Randomly cut springs in a harmonic fluorite lattice AB₂: the zero-point energy

Atoms of mass 1 (A) and 1/2 (B) on an infinite fluorite lattice AB₂ move in three dimensions. A spring along the unit vector d costs ½K(d·(x_i − x_j))², with K = 3 to first neighbours (8/3 springs per atom) and K = 1 to second neighbours (B–B only, 2 springs per atom). Independently, with probability 1/4, each spring is removed.
Bound the quantum ground-state energy per atom, e, with ħ = 1.

Bounds and ranges, including those in percent, are rounded outwards (lower ends down, upper ends up). Gaps and other percentages come from the printed bounds.

Let ξ = 1 or 0 be the factor on a spring's stiffness, so that ξ_k = ⟨ξᵏ⟩ = 3/4 for every k ≥ 1. With D the force-constant matrix in mass-weighted coordinates, e = ½ tr √D per atom. This is 4.5988 to 4.6009 if every ξ = 1, and 0 if every ξ = 0. It is jointly concave in the ξ's and, as a trace norm, jointly convex in their square roots. By Jensen's inequality, the uniform crystal with ξ = 3/4 gives e ≤ 3.985, and that with ξ = 9/16 = ⟨√ξ⟩² gives e ≥ 3.449. The latter is also the energy of two pure domains, up to rounding.

At most μ₀ = 3 modes per atom can have ω > 0. The moments μ_k = tr Dᵏ per atom are sums over closed walks on the springs. Staying on one has the weight K(1/m_i + 1/m_j), and stepping to another at the same atom ±K/m times the cosine of their angle. Using one spring j times brings a factor ξ_j:
μ₁ = 32ξ₁ = 24
μ₂ = 248ξ₂ + 216ξ₁² = 615/2
μ₃ = 2072ξ₃ + 4632ξ₁ξ₂ + 816ξ₁³ = 18015/4
μ₄ = 18008ξ₄ + 49184ξ₁ξ₃ + 22328ξ₂² + 39456ξ₁²ξ₂ − 144ξ₁⁴ = 1125303/16

Now 2e sums ω over the modes, and μ_k sums ω²ᵏ. By Hölder's inequality, e ≤ ½√(μ₀μ₁) ≤ 4.243 and e ≥ ½√(μ₁³/μ₂) ≥ 3.352. Polynomials that are nonnegative for ω ≥ 0 and have no odd power beyond ω, summed over the modes, do better:
(ω − 1.5)²(ω − 4)²(ω² + 11ω + 36.25) = ω⁶ − 42.5ω⁴ + 841.5625ω² − 1996.5ω + 1305 ≥ 0, so 3993e ≤ 1305μ₀ + 841.5625μ₁ − 42.5μ₂ + μ₃, or e ≤ 3.894.
ω(ω − 3)²(ω − 4)²(61ω³ + 854ω² + 4309ω + 8232) = 61ω⁸ − 3194ω⁶ + 64621ω⁴ − 762480ω² + 1185408ω ≥ 0, so 2370816e ≥ 762480μ₁ − 64621μ₂ + 3194μ₃ − 61μ₄, or e ≥ 3.595.

Such polynomials with n double roots need the moments up to μ_2n, and the best roots are Gauss nodes. The moments are exact, from an expansion in the fluctuations of ξ with the listed number of terms.
n | μ_2n/μ_(2n−1) | terms | e ≥ | e ≤ | gap/upper bound | seconds from n − 1 to n
2 | 15.6 | 8151 | 3.618 | 3.890 | 7.0% | 0.01
3 | 16.7 | 129993 | 3.709 | 3.831 | 3.2% | 0.2
4 | 17.3 | 2075637 | 3.746 | 3.814 | 1.8% | 5
In all, 3.746 ≤ e ≤ 3.814.

The random mixture lies 8.5% to 10.6% above two pure domains. At other probabilities, with n = 3:
probability | μ₁ | μ₂ | e ≥ | e ≤ | excess over domains
0.1 | 28.8 | 398.16 | 4.238 | 4.314 | 2.3% to 4.3%
0.5 | 16 | 178 | 2.674 | 2.763 | 16.2% to 20.2%
0.75 | 8 | 75.5 | 1.4288 | 1.4439 | 24.2% to 25.6%
0.9 | 3.2 | 26.96 | 0.58976 | 0.59135 | 28.1% to 28.6%